Sturmian bounds for H₈⁷⁺ as an evenly spaced chain

Nuclei 1–8, each of charge 1, are fixed on the z axis at 0, 0.8, 1.6, 2.4, 3.2, 4, 4.8 and 5.6. An electron in ℝ³, at distances r₁, …, r₈ from them, has H = −½Δ − 1/r₁ − … − 1/r₈ in atomic units. We enclose its ground energy E.

Bounds are rounded outwards (lower ones down, upper ones up), and the ratios Mv/v up for E's lower bound and down for its upper one. Gaps and percentages of −E come from the printed bounds.

The point group D∞h makes the sites within {1,8}, {2,7}, {3,6} and {4,5} equivalent. The table gives the distances Rᵢⱼ, the potential of the other charges Zⱼ, and ⟨H⟩ (rounded up) in each nucleus's own 1s orbital. Distances, overlaps and matrices are shown rounded, but used unrounded.
site | to 1 | to 2 | to 3 | to 4 | to 5 | to 6 | to 7 | to 8 | Σ Zⱼ/Rᵢⱼ | 1s energy
1 | 0 | 0.8 | 1.6 | 2.4 | 3.2 | 4 | 4.8 | 5.6 | 3.24 | −3.20
2 | 0.8 | 0 | 0.8 | 1.6 | 2.4 | 3.2 | 4 | 4.8 | 4.31 | −3.82
3 | 1.6 | 0.8 | 0 | 0.8 | 1.6 | 2.4 | 3.2 | 4 | 4.73 | −4.17
4 | 2.4 | 1.6 | 0.8 | 0 | 0.8 | 1.6 | 2.4 | 3.2 | 4.90 | −4.32
Site 4 gives E ≤ −4.32, and merging all 8 units of charge gives E ≥ −32.

In the inner product of −½Δ + k²/2, k/rᵢ = Σₙ Pᵢₙ/n, where Pᵢₙ projects on the n² Sturmians of shell n about site i (hydrogen orbitals, all with exponent k). So H ≥ −k²/2 exactly when K = Σ ZᵢPᵢₙ/n is at most k (Birman–Schwinger). Past shell N, replacing 1/n by 1/(N+1) raises K and gives a lower bound on E, while replacing it by 0 gives an upper bound. As Σₙ Pᵢₙ = 1, either leaves a finite matrix.

For N = 1, K ≤ 4 + ½Σ ZᵢPᵢ₁, and that sum's nonzero eigenvalues are those of Mᵢⱼ = S(Rᵢⱼ)Zⱼ, with the overlap S(R) = (1+kR)e^(−kR). For a positive v, the top one lies between the least and greatest (Mv)ᵢ/vᵢ (Collatz–Wielandt). At k = 4.7, S(0.8) = 0.111, S(1.6) = 0.0046 and the rest are under 0.0005. Here are M, with its columns summed over equivalent sites, and a v:
M | 1,8 | 2,7 | 3,6 | 4,5 | v | Mv/v
1 | 1.000 | 0.111 | 0.005 | <0.001 | 1 | 1.116
2 | 0.111 | 1.000 | 0.111 | 0.005 | 1 | 1.227
3 | 0.005 | 0.111 | 1.000 | 0.115 | 1 | 1.232
4 | <0.001 | 0.005 | 0.115 | 1.111 | 1 | 1.232
So K ≤ 4 + 1.232/2 ≤ 4.7, and E ≥ −11.045.
For the upper bound, K ≥ Σ ZᵢPᵢ₁. At k = 2.15, S(0.8) = 0.487, S(1.6) = 0.142, S(2.4) = 0.035, S(3.2) = 0.0081, S(4) = 0.0018 and the rest are under 0.0005. Here are M, with its columns summed over equivalent sites, and a v:
M | 1,8 | 2,7 | 3,6 | 4,5 | v | Mv/v
1 | 1.000 | 0.487 | 0.144 | 0.043 | 3 | 2.264
2 | 0.487 | 1.002 | 0.495 | 0.178 | 5 | 2.271
3 | 0.144 | 0.495 | 1.035 | 0.629 | 7 | 2.170
4 | 0.043 | 0.178 | 0.629 | 1.487 | 8 | 2.165
So K reaches 2.165 ≥ 2.15, and E ≤ −2.31125.

More shells, with k tuned, give these bounds in interval arithmetic. Only functions invariant under D∞h are needed, as the ground state is positive.
N | functions | tail 8/(N+1) | lower | upper | gap/(−E) | time
1 | 4 | 4 | −10.7 | −2.3 | 164% | 20 ms
2 | 12 | 8/3 | −6.85 | −3.19 | 71% | 20 ms
3 | 24 | 2 | −5.82 | −3.92 | 37% | 20 ms
4 | 40 | 8/5 | −5.42 | −4.36 | 21% | 30 ms
6 | 84 | 8/7 | −5.19 | −4.89 | 5.9% | 40 ms
8 | 144 | 8/9 | −5.145 | −5.058 | 1.7% | 50 ms
12 | 312 | 8/13 | −5.130 | −5.112 | 0.35% | 0.1 s
16 | 544 | 8/17 | −5.1266 | −5.1205 | 0.12% | 0.3 s
20 | 840 | 8/21 | −5.1257 | −5.1226 | 0.061% | 0.6 s
From N = 12 to 20 the gap falls like N^−3.4. The upper bound passes site 4's −4.32 by N = 4. An uncertified Ritz calculation in 380 Gaussians gives −5.1245.

A cut only misprices the weight beyond it. Here, uncertified, are the N = 20 trial state's weights ⟨Pᵢₙ⟩ in percent, the Gaussians' ⟨1/rᵢ⟩ = −∂E/∂Zᵢ, and the same derivative of the N = 2 lower bound.
site | n=1 | 2 | 3 | 4 | 5 | 6 | 7 | n>7 | ⟨1/rᵢ⟩ | at N=2
1 | 0.7 | 2.9 | 8.1 | 14.5 | 19.0 | 18.7 | 14.1 | 22.0 | 0.399 | 1.06
2 | 5.5 | 11.5 | 18.7 | 20.5 | 17.7 | 11.7 | 6.3 | 8.1 | 0.607 | 1.26
3 | 20.8 | 23.7 | 23.4 | 14.7 | 9.2 | 3.8 | 1.9 | 2.5 | 0.957 | 1.52
4 | 39.3 | 31.0 | 19.3 | 5.1 | 3.5 | 0.4 | 0.7 | 0.7 | 1.29 | 1.70
So ⟨−½Δ⟩ ≈ −5.124 + 2×0.399 + 2×0.607 + 2×0.957 + 2×1.29 ≈ 1.4. Cutting only some sites from 20 shells to 2 drops the lower bound from −5.126 to −5.801 for {1,8} (13% of −E), −5.537 for {2,7} (8.0%), −5.313 for {3,6} (3.7%) and −5.197 for {4,5} (1.4%).

Changing the charge of {3,6}, at N = 20:
charge | E
0.25 | [−3.7714, −3.7690]
0.5 | [−4.2062, −4.2037]
0.75 | [−4.6568, −4.6542]
1 | [−5.1257, −5.1226]
1.25 | [−5.6162, −5.6121]
1.5 | [−6.1332, −6.1273]
E is concave in it, with slope −2⟨1/r₃⟩. So the chords from 1 to 0.75 and 1.25 prove 0.93 ≤ ⟨1/r₃⟩ ≤ 0.988.